Casimir inequalities for a spin-½ Heisenberg strip with five sites and one heptagon per cell

Each cell n ∈ ℤ has spins aₙ, bₙ, cₙ, dₙ and fₙ of length ½ (ħ = 1), and

H = Σₙ [aₙ·bₙ + 2 (aₙ·cₙ + fₙ·aₙ₊₁ + bₙ·dₙ + dₙ·bₙ₊₁) + cₙ·fₙ].

Bound the ground-state energy per cell, e, in exact rationals by adding angular momenta.

Bounds and percentage ranges are rounded outwards (lower ends down, upper ends up), but a fraction's decimal after ≈ is rounded to the nearest. The gap and percentages come from the printed bounds.

Averaged over n, let x = ⟨aₙ·bₙ⟩, y = ⟨aₙ·cₙ + fₙ·aₙ₊₁⟩/2, z = ⟨bₙ·dₙ + dₙ·bₙ₊₁⟩/2 and u = ⟨cₙ·fₙ⟩, so that e = x + 4y + 4z + u. A block here is two groups of spins, with one coupling inside each and one between them. The pairs in a group of total length A add up to [A(A + 1) − Σs(s + 1)]/2, and groups of lengths A ≥ B have a scalar product in [−B(A + 1), AB]. A block's lowest level, averaged over its images under the lattice's symmetries, is a linear inequality on the means, and a linear program combines these.

Single bonds give x ≥ −3/4, y ≥ −3/4, z ≥ −3/4 and u ≥ −3/4, so e ≥ −3/4 − 3 − 3 − 3/4 = −15/2 = −7.5.

Blocks of three spins:
- a₁·(b₁ + c₁) ≥ −½×(1 + 1), so x + y ≥ −1 (the last optimum had −3/2).
- a₂·(f₁ + c₂) ≥ −½×(1 + 1), so y ≥ −1/2 (was −3/4).
- f₁·(c₁ + a₂) ≥ −½×(1 + 1), so y + u ≥ −1 (was −3/2).
- d₁·(b₁ + b₂) ≥ −½×(1 + 1), so z ≥ −1/2 (was −3/4).
Then e = (x + y) + 2y + (y + u) + 4z ≥ −1 − 1 − 1 − 2 = −5. An optimal point is x = −1/2, y = −1/2, z = −1/2, u = −1/2.

Blocks of four spins:
- a₂·(f₁ + b₂ + c₂) ≥ −½×(3/2 + 1), so x + 2y ≥ −5/4 (was −3/2).
Then e = (x + 2y) + y + (y + u) + 4z ≥ −5/4 − 1/2 − 1 − 2 = −19/4 = −4.75. An optimal point is x = −1/4, y = −1/2, z = −1/2, u = −1/2. Such blocks of five or six gain nothing in x, y, z and u alone.

Bring in the uncoupled p = ⟨cₙ·dₙ + dₙ·fₙ⟩/2, q = ⟨aₙ·dₙ + dₙ·aₙ₊₁⟩/2, r = ⟨aₙ·fₙ + cₙ·aₙ₊₁⟩/2 and t = ⟨dₙ·dₙ₊₁⟩, which must cancel in the end:
- With d₁ + a₂ + d₂ of length ½ or 3/2, 3 b₂·(d₁ + a₂ + d₂) + d₁·a₂ + d₁·d₂ + a₂·d₂ is at least −9/4 − 3/4 = −3 or −15/4 + 3/4 = −3, so 3x + 6z + 2q + t ≥ −3.
- (c₁ + f₁ + a₂)² ≥ 3/4 (spin ½ or more) puts its three pairs' sum at or above (3/4 − 3×3/4)/2, so y + u + r ≥ −3/4.
- With f₁ + a₂ of length 0 or 1, −2 d₁·(f₁ + a₂) + f₁·a₂ is at least 0 − 3/4 = −3/4 or −1 + 1/4 = −3/4, so y − 2p − 2q ≥ −3/4.
- With c₁ + d₁ of length 0 or 1, −2 a₂·(c₁ + d₁) + c₁·d₁ is at least 0 − 3/4 = −3/4 or −1 + 1/4 = −3/4, so p − 2q − 2r ≥ −3/4.
- d₁·d₂ ≤ ½×½, so t ≤ 1/4.
Then e = (1/3)(3x + 6z + 2q + t) + (26/9)y + (5/9)(y + u) + (4/9)(y + u + r) + (1/9)(y − 2p − 2q) + 2z + (2/9)(p − 2q − 2r) − (1/3)t ≥ −1 − 13/9 − 5/9 − 1/3 − 1/12 − 1 − 1/6 − 1/12 = −14/3 ≈ −4.6667. An optimal point is x = −1/6, y = −1/2, z = −1/2, u = −1/2, p = 0, q = 1/8, r = 1/4, t = 1/4.

All two-group blocks of up to six among seven consecutive spins (ordered a₁, b₁, c₁, d₁, f₁, a₂, …), with 19 unknowns, give e ≥ −4.6431 from 16 inequalities, a separate certificate that is not printed. The uncoupled p, q, r and t were picked with hindsight, by trying subsets of the means in this program's certificate.

From above, take products of blocks in which two groups at full length are coupled to their least total spin. The projection theorem gives the moments, and a bond between blocks has their product. Periods of 1 and 2 cells were searched.
- Single spins, repeated every two cells: point a₁, d₁, f₁, c₂, d₂ up and b₁, c₁, a₂, b₂, f₂ down. Then x = (−1/4 + 1/4)/2 = 0, y = −1/4, z = −1/4 and u = −1/4, so e ≤ −9/4 = −2.25.
- Pairs, repeated every two cells: couple a₁ with c₁ to a singlet, so that ⟨a₁·c₁⟩ = −3/4; likewise b₁ with d₁; likewise f₁ with a₂; likewise b₂ with d₂; likewise c₂ with f₂. Then x = 0, y = (−2×3/4 + 2×0)/4 = −3/8, z = (−2×3/4 + 2×0)/4 = −3/8 and u = (0 − 3/4)/2 = −3/8, so e ≤ −27/8 = −3.375.
- Up to five spins, repeated every two cells: couple b₁ with d₁ to a singlet, so that ⟨b₁·d₁⟩ = −3/4; likewise b₂ with d₂; couple f₁ + c₂ (spin 1) with a₂ to total spin ½, pointing down, so that, for example, ⟨f₁·a₂⟩ = −1/2, ⟨fᶻ₁⟩ = −1/3 and ⟨aᶻ₂⟩ = 1/6; likewise f₂ + c₃ with a₃, pointing up. Then x = 0, y = −1/2, z = (−2×3/4 + 2×0)/4 = −3/8 and u = −1/9, so e ≤ −65/18 ≈ −3.6111.

Numerically, weighted clusters of 13 spins certify e ≥ −4.231 (0.3 s for the best cluster tried), and a matrix-product state of bond dimension 32 certifies e ≤ −4.077 (1 s). The gap between the rational bounds −4.6431 (from all two-group blocks) and −65/18 is 1.032, about 25% of |e| ≈ 4.077. By the numerical bounds, the rational lower bound's own error is 39 to 55% of that gap.

The matrix-product state has x = −0.0859, y = −0.4775, z = −0.4376, u = −0.3310, p = −0.0243, q = 0.0428, r = 0.1435 and t = 0.1803 (uncertified). Its excess over −14/3, which includes its own error, is the sum of each inequality's slack times its multiplier:

inequality | slack | multiplier | product
3x + 6z + 2q + t ≥ −3 | 0.3826 | 1/3 | 0.1275
y ≥ −1/2 | 0.0225 | 26/9 | 0.0650
y + u ≥ −1 | 0.1915 | 5/9 | 0.1064
y + u + r ≥ −3/4 | 0.0850 | 4/9 | 0.0378
y − 2p − 2q ≥ −3/4 | 0.2355 | 1/9 | 0.0262
z ≥ −1/2 | 0.0624 | 2 | 0.1248
p − 2q − 2r ≥ −3/4 | 0.3531 | 2/9 | 0.0785
t ≤ 1/4 | 0.0697 | 1/3 | 0.0232

These products, from the rounded means, add up to 0.5894.

With coupling J on the x and u bonds, e = Jx + 4y + 4z + Ju. Keep to coupled pairs. Other blocks then matter too:
- b₂·(d₁ + a₂ + d₂) ≥ −½×(3/2 + 1), so x + 2z ≥ −5/4.

J | optimal x, y, z, u | e ≥
0 to 8/3 | −1/4, −1/2, −1/2, −1/2 | −4 − (3/4)J
8/3 to 8 | −3/4, −1/4, −1/4, −3/4 | −2 − (3/2)J